Barta's bound for the Heisenberg model on a 12-site fragment of the honeycomb lattice

For 12 spins 1/2, H = Σ Sᵢ·Sⱼ over 13 bonds: 1–2, 2–3, 2–4, 3–5, 4–6, 5–7, 6–7, 6–8, 7–9, 8–10, 9–11, 10–11, 10–12. Bound the lowest energy E with total Sᶻ = 1, and the step from E to the lowest energy with Sᶻ = 2.

Bounds are rounded outwards (lower ones down, upper ones up) unless marked “about”. Errors and the step's range come from the printed bounds.

Rotating the sublattice {2,5,6,9,10} by π about z (Marshall) makes every exchange element −1/2, so E ≥ min Hψ/ψ for any ψ > 0 on the 792 configurations with 5 spins down. By Lieb–Mattis the ground state has spin (7 − 5)/2 = 1, so E is its energy. If a counts antiparallel bonds, ψ = 1 has Hψ/ψ = 3.25 − a. As a is at most 13 and averages 13×2×5×7/(12×11) = 455/66, −9.75 ≤ E ≤ −3.643.

Take ψ = tᵃ with t = 1.37. Exchanging an antiparallel bond's spins adds −½t^(the change in a) to the diagonal energy. The worst configuration at each a:
a | configurations | down spins of the worst | Hψ/ψ
13 | 1 | {2,5,6,9,10} | −3.25 − ½(4t⁻² + 8t⁻³ + t⁻⁴) ≥ −6.014
11 | 9 | {2,3,6,9,10} | −2.25 − ½(t² + 1 + 2t⁻¹ + 3t⁻² + 4t⁻³) ≥ −5.996
10 | 36 | {2,4,5,9,10} | −1.75 − ½(t³ + 1 + 4t⁻¹ + 3t⁻² + t⁻³) ≥ −5.990
9 | 90 | {2,3,6,10,11} | −1.25 − ½(2t² + 3 + 2t⁻¹ + 2t⁻³) ≥ −5.746
8 | 156 | {2,3,8,9,10} | −0.75 − ½(t³ + t² + 2t + 2 + t⁻¹ + t⁻²) ≥ −5.976
7 | 176 | {2,3,8,9,11} | −0.25 − ½(t³ + t² + 3t + 1 + t⁻¹) ≥ −5.395
6 | 154 | {1,5,6,7,12} | 0.25 − ½(t³ + 3t² + 2t) ≥ −5.222
5 | 109 | {1,5,6,7,8} | 0.75 − ½(3t³ + 2t²) ≥ −4.984
4 | 48 | {3,5,6,7,8} | 1.25 − ½(4t³) ≥ −3.893
3 | 11 | {1,2,4,6,8} | 1.75 − ½(t⁴ + 2t³) ≥ −2.583
2 | 2 | {1…5} | 2.25 − ½(2t³) ≥ −0.322
So E ≥ −6.014. Raising t worsens the row a = 10, and lowering it a = 13. Numerically, those values of a hold 24% and 22% of the true state's weight.

For comparison, H is the sum of the stars of 2 and 3 bonds around {2,5,6,9,10}, with the minima −(2 + 2)/4 and −(3 + 2)/4, so E ≥ −2×1 − 3×1.25 = −5.75.

The eigenvector certifies −5.31118 ≤ E ≤ −5.31117. Barta's and Rayleigh's bounds, each optimized, with parameters counted after symmetry and errors relative to that upper end:
  tᵃ (1 parameter): −5.993 (13%) and −5.014 (5.6%)
  a factor per bond and site (13 parameters): −5.628 (6.0%) and −5.158 (2.9%)
  + pairs at distance 2 (23 parameters): −5.557 (4.6%) and −5.248 (1.2%)
  + all pairs (35 parameters, 0.1 s): −5.475 (3.1%) and −5.276 (0.66%)
Rayleigh's best t is about 1.623, and at its unrounded value Barta's bound is about −8.3.

With 4 spins down, such functions give [−4.654, −4.509]. So by them alone the step lies between −4.654 + 5.276 = 0.622 and −4.509 + 5.475 = 0.966. That sector's eigenvector certifies [−4.52205, −4.52204], and the two eigenvectors narrow the difference to [0.78912, 0.78914].